Chiral Rabi model with a Kerr term: bounds on ⟨σz⟩

A doublet (σz = ±1, σ₊ = σ₋† = |↑⟩⟨↓|) couples to untruncated oscillators a and b. In units of a's quantum,
H = a†a + b†b + 0.2a†²a² + (aσ₊ + a†σ₋) + (b†σ₊ + bσ₋).
Enclose ⟨σz⟩ in the lowest of the states that H connects to |0,0,↓⟩ (no quanta in a, none in b).

Bounds are rounded outwards (lower ones down, upper ones up), and pivots are rounded down. Widths come from the printed numbers.

aσ₊ annihilates |0,0,↓⟩, and b†σ₊ and a†σ₋ alternately generate |0,0,↓⟩, |0,1,↑⟩, |1,1,↓⟩, |1,2,↑⟩, |2,2,↓⟩, …. In this chain d(n) = ⟨n|H|n⟩ and β(n) = ⟨n−1|H|n⟩², counting sites from 0.
|j,j,↓⟩: d(2j) = j + j + 0.2j(j−1) = 0.2j² + 1.8j, β(2j) = j.
|j,j+1,↑⟩: d(2j+1) = j + (j+1) + 0.2j(j−1) = 0.2j² + 1.8j + 1, β(2j+1) = j+1.
Thus d = 0, 1, 2, 3, 4.4, 5.4, 7.2, 8.2, … and β = 0, 1, 1, 2, 2, 3, 3, 4, ….

The lowest state is a trial state for H + εσz, whose lowest level therefore obeys E(ε) ≤ E(0) + ε⟨σz⟩. So E(0) is needed from above, and E(±ε) from below. The state ψ = (200, −153, 71, −30, 9, −3) has Σψ² = 69440 and Σdψ² = 23409 + 10082 + 2700 + 356.4 + 48.6 = 36596, and the links subtract 2(30600√1 + 10863√1 + 2130√2 + 270√2 + 27√3) ≥ 89807.7, so ⟨H⟩ ≤ (36596 − 89807.7)/69440 ≤ −0.7662. Its own value of σz, (−40000 + 23409 − 5041 + 900 − 81 + 9)/69440 ≈ −0.300, is no bound.

For ε = 0.05, d(2j) = 0.2j² + 1.8j − 0.05 and d(2j+1) = 0.2j² + 1.8j + 1.05. For any weight q > 0, a link can lower the energy by at most qψ(n)² + (β/q)ψ(n−1)², by a completed square. So H ≥ diag R, with R(n) = d(n) − q(n) − β(n+1)/q(n+1) and q(0) = 0. The weights q(2j) = 2j and q(2j+1) = 1.6(j+1) give
R(2j) = 0.2j² + 1.8j − 0.05 − 2j − 0.625 = 0.2j² − 0.2j − 0.675,
R(2j+1) = 0.2j² + 1.8j + 1.05 − 1.6(j+1) − 0.5 = 0.2j² + 0.2j − 1.05.
Beyond site 5, R(n) ≥ R(6) = 0.525 ≥ x = −0.7823, so there the pivots of H − x, eliminated inwards by p(n) = d(n) − x − β(n+1)/p(n+1), are at least q(n). From q(6) = 6, rounding down:
p(5): 6.2323 − 3/6 → 5.7323
p(4): 5.1323 − 3/5.7323 → 4.6089
p(3): 3.8323 − 2/4.6089 → 3.3983
p(2): 2.7323 − 2/3.3983 → 2.1437
p(1): 1.8323 − 1/2.1437 → 1.3658
p(0): 0.7323 − 1/1.3658 → 0.0001
All are positive, so E(0.05) ≥ −0.7823.

For ε = −0.05, d(2j) = 0.2j² + 1.8j + 0.05 and d(2j+1) = 0.2j² + 1.8j + 0.95. The same q gives R(2j) = 0.2j² − 0.2j − 0.575 and R(2j+1) = 0.2j² + 0.2j − 1.15. Beyond site 5, R(n) ≥ R(6) = 0.625 ≥ x = −0.7526, and from q(6) = 6:
p(5): 6.1026 − 3/6 → 5.6026
p(4): 5.2026 − 3/5.6026 → 4.6671
p(3): 3.7026 − 2/4.6671 → 3.274
p(2): 2.8026 − 2/3.274 → 2.1917
p(1): 1.7026 − 1/2.1917 → 1.2463
p(0): 0.8026 − 1/1.2463 → 0.0002
So E(−0.05) ≥ −0.7526.

Hence ⟨σz⟩ ≥ (−0.7823 + 0.7662)/0.05 = −0.322 and ⟨σz⟩ ≤ (−0.7662 + 0.7526)/0.05 = −0.272. With more digits in the energies:
last site kept | ε | lower | upper | width/range of σz
2 | ±0.1 | −0.72 | 0.68 | 0.70
2 | ±0.01 | −3.94 | 3.32 | 3.6
2 | ±0.001 | −36.6 | 35.9 | 36
5 | ±0.1 | −0.336 | −0.258 | 0.039
5 | ±0.01 | −0.307 | −0.288 | 0.0095
5 | ±0.001 | −0.35 | −0.24 | 0.055
9 | ±0.1 | −0.336 | −0.258 | 0.039
9 | ±0.01 | −0.3016 | −0.2938 | 0.0039
9 | ±0.001 | −0.29811 | −0.29733 | 3.9e-4

The curvature −E″(0) ≈ 0.77 adds about 0.77|ε| to the width at small ε, while errors in the energies are divided by |ε|. From the row with last site 9 and ε = ±0.001, −0.29811 ≤ ⟨σz⟩ ≤ −0.29733.